A moment bootstrap for the ionic t–V model on the plaquette ladder at n = 3/8

Spinless fermions move on an infinite one-dimensional lattice with sites A, B, C and D in each cell. Each cell's bonds, with the far end's cell offset in brackets, are of three types:
  α (in plaquettes): A–B, C–D, with t = 1, V = −0.5
  β (in plaquettes): A–C, B–D, with t = 1, V = −0.5
  γ (between plaquettes): B–A(1), D–C(1), with t = 0.5, V = −0.25
Each site has three bonds.

  H = Σ_bonds [−t T_ij + V n_i n_j] + Σ_sites ε n_i,

with T_ij = c†_i c_j + h.c. and n_i = c†_i c_i. Here ε = 0.5 on A and D; ε = −0.5 on B and C. There are n = 3/8 fermions per site, or 3/2 per cell, and e is the ground-state energy per site. Which families of operators raise the lower bound on e most?

Bounds on e are rounded outwards (lower ones down, upper ones up). Gaps and percentages come from the rounded bounds.

For any operators O_a, the matrix ⟨O_a† O_b⟩ is positive semidefinite. The expectation values (moments) of a ground state averaged over the symmetries of H obey this. So the least energy of all symmetric moments that do, and that have the given density, is a lower bound, which a sum of squares certifies. Sites are named by position, so B1 is site B of cell 1. The equations of motion
  [c(A1), H] = −0.5 c(B0) + 0.5 c(A1) − [c(B1) + c(C1)] − 0.25 n(B0) c(A1) − 0.5 [n(B1) + n(C1)] c(A1),
  [c(B0), H] = −[c(A0) + c(D0)] − 0.5 [c(B0) + c(A1)] − 0.5 [n(A0) + n(D0)] c(B0) − 0.25 n(A1) c(B0)
suggest which O to try.

Positive density matrices on single bonds, kept throughout, give e ≥ −0.95607. At that optimum the amplitudes g = ⟨c†_i c_j⟩ around site A have Σg² = 3 × 0.368² ≈ 0.406, above Pauli's limit ⟨n⟩(1 − ⟨n⟩) = 0.3015 × 0.6985 ≈ 0.211. Operators are taken from windows: those of radius 0 to 5, counted in bonds, around the sites A0 B0 C0 hold 3, 7, 11, 15, 19 and 23 sites. Taking as O every c_i and c†_i in the largest window gives −0.69123. With windows of radius 0, 1, 2, 3 and 5 this bound is −0.89338, −0.70911, −0.69531, −0.69348 and −0.69123.

Upper bounds come from trial states. Uncorrelated sites, filled at random so as to minimize just the on-site terms, have energy −0.1875. A Hartree–Fock state with about equal densities on equivalent sites gives e ≤ −0.66026. Matrix-product states of bond dimension 16, 40 and 100 give e ≤ −0.66164, −0.66278 and −0.66300. A gap is the distance from a lower bound to −0.66300, relative to the energy −0.1875 + 0.66300 = 0.47550 gained over the uncorrelated sites.

Each round now tries every remaining family and keeps the best. One-site operators fill the window of radius 4, and the others that of radius 3, which has 20 bonds. Here a pair i, j is a bond; l is two bonds from i; ñ_i = n_i − ½. Adjoints are included. The 6-site ρ is the density matrix of the sites A0 B0 C0 D0 A1 C1. A ground state also has ⟨[H, O]⟩ = 0, which is tried for number-conserving O of low degree whose equation needs no new moments. Each entry is the rise of the rounded lower bound, in percent of the distance 0.02823 from −0.69123 to the upper bound, and 0 stands for anything under 0.05.
family | new moments at first | round 1 | round 2 | round 3 | round 4 | round 5
{n_i, c†_i c_j} | 240 | 26.5 | 3.0 | 0 | 0.3 | kept
c_i c_j | 62 | 0 | 0 | 0 | 0 | 0
ñ_i c_j | 401 | 66.7 | kept | kept | kept | kept
ñ_i ñ_j | 60 | 0 | 0 | 0 | 0 | 0
c†_i c_l | 178 | 0 | 0 | 0 | 0 | 3.9
c_i c_l | 100 | 0 | 0 | 0 | 0 | 0
6-site ρ | 445 | 62.9 | 10.5 | kept | kept | kept
⟨[H, O]⟩ = 0 | 0 | no equations | 0.7 | 0.7 | kept | kept
Once {n_i, c†_i c_j} is in, the gain from c†_i c_l grows from 0% to 3.9%. Once ñ_i c_j is in, the gain from ⟨[H, O]⟩ = 0 grows from 0% to 0.7%. Most of what 6-site ρ offered in round 1 is also supplied by ñ_i c_j. Most of what {n_i, c†_i c_j} offered in round 1 is also supplied by ñ_i c_j.

In the ladder each row adds to those above it. The last columns are some uncertified means at one optimum. Sums and limits use their unrounded values.
added | moments | largest matrix | seconds for this solve alone | lower bound | gap | T_ij on α | n_i n_j on α | T_ij on β | n_i n_j on β | T_ij on γ | Σg² | Pauli's limit
bonds only | 8 | 2 | <0.1 | −0.95607 | 62% | 0.735 | 0.000 | 0.735 | 0.000 | 0.735 | 0.406 | 0.211
c_i | 58 | 23 | <0.1 | −0.69123 | 5.9% | 0.514 | 0.098 | 0.441 | 0.131 | 0.328 | 0.142 | 0.198
ñ_i c_j | 459 | 63 | 0.3 | −0.67239 | 2.0% | 0.485 | 0.096 | 0.457 | 0.103 | 0.314 | 0.136 | 0.193
6-site ρ | 822 | 63 | 0.7 | −0.66942 | 1.4% | 0.492 | 0.085 | 0.449 | 0.096 | 0.322 | 0.137 | 0.192
⟨[H, O]⟩ = 0 | 822 | 63 | 1 | −0.66923 | 1.3% | 0.492 | 0.086 | 0.450 | 0.097 | 0.323 | 0.137 | 0.193
{n_i, c†_i c_j} | 1008 | 63 | 1 | −0.66914 | 1.3% | 0.491 | 0.086 | 0.451 | 0.097 | 0.323 | 0.137 | 0.193
c†_i c_l | 1436 | 108 | 2 | −0.66805 | 1.1% | 0.494 | 0.082 | 0.448 | 0.093 | 0.323 | 0.137 | 0.192
all the others at once | 1928 | 128 | 5 | −0.66778 | 1.0% | 0.494 | 0.081 | 0.448 | 0.093 | 0.323 | 0.137 | 0.192

From the bound −0.66805 after round 5, leaving out c_i costs 0.00339; ñ_i c_j costs 0.00182; {n_i, c†_i c_j} costs 0.00118; c†_i c_l costs 0.00109; 6-site ρ costs 0.00105; ⟨[H, O]⟩ = 0 costs 0.00024.

The gap 0.00478 of the best bound splits among the terms of H by the difference of their uncertified means:
term | coefficient per site | mean in the bound | in the best trial state | part of the gap
n_i on A and D | 0.25 | 0.2586 | 0.2517 | −0.0017
n_i on B and C | −0.25 | 0.4915 | 0.4983 | −0.0017
T_ij on α bonds | −0.5 | 0.4939 | 0.4917 | 0.0011
n_i n_j on α bonds | −0.25 | 0.0814 | 0.0736 | 0.0020
T_ij on β bonds | −0.5 | 0.4479 | 0.4524 | −0.0023
n_i n_j on β bonds | −0.25 | 0.0926 | 0.0838 | 0.0022
T_ij on γ bonds | −0.25 | 0.3232 | 0.3055 | 0.0044
n_i n_j on γ bonds | −0.125 | 0.1149 | 0.1084 | 0.0008

Result: −0.66778 ≤ e ≤ −0.66300, a gap of 1.0%.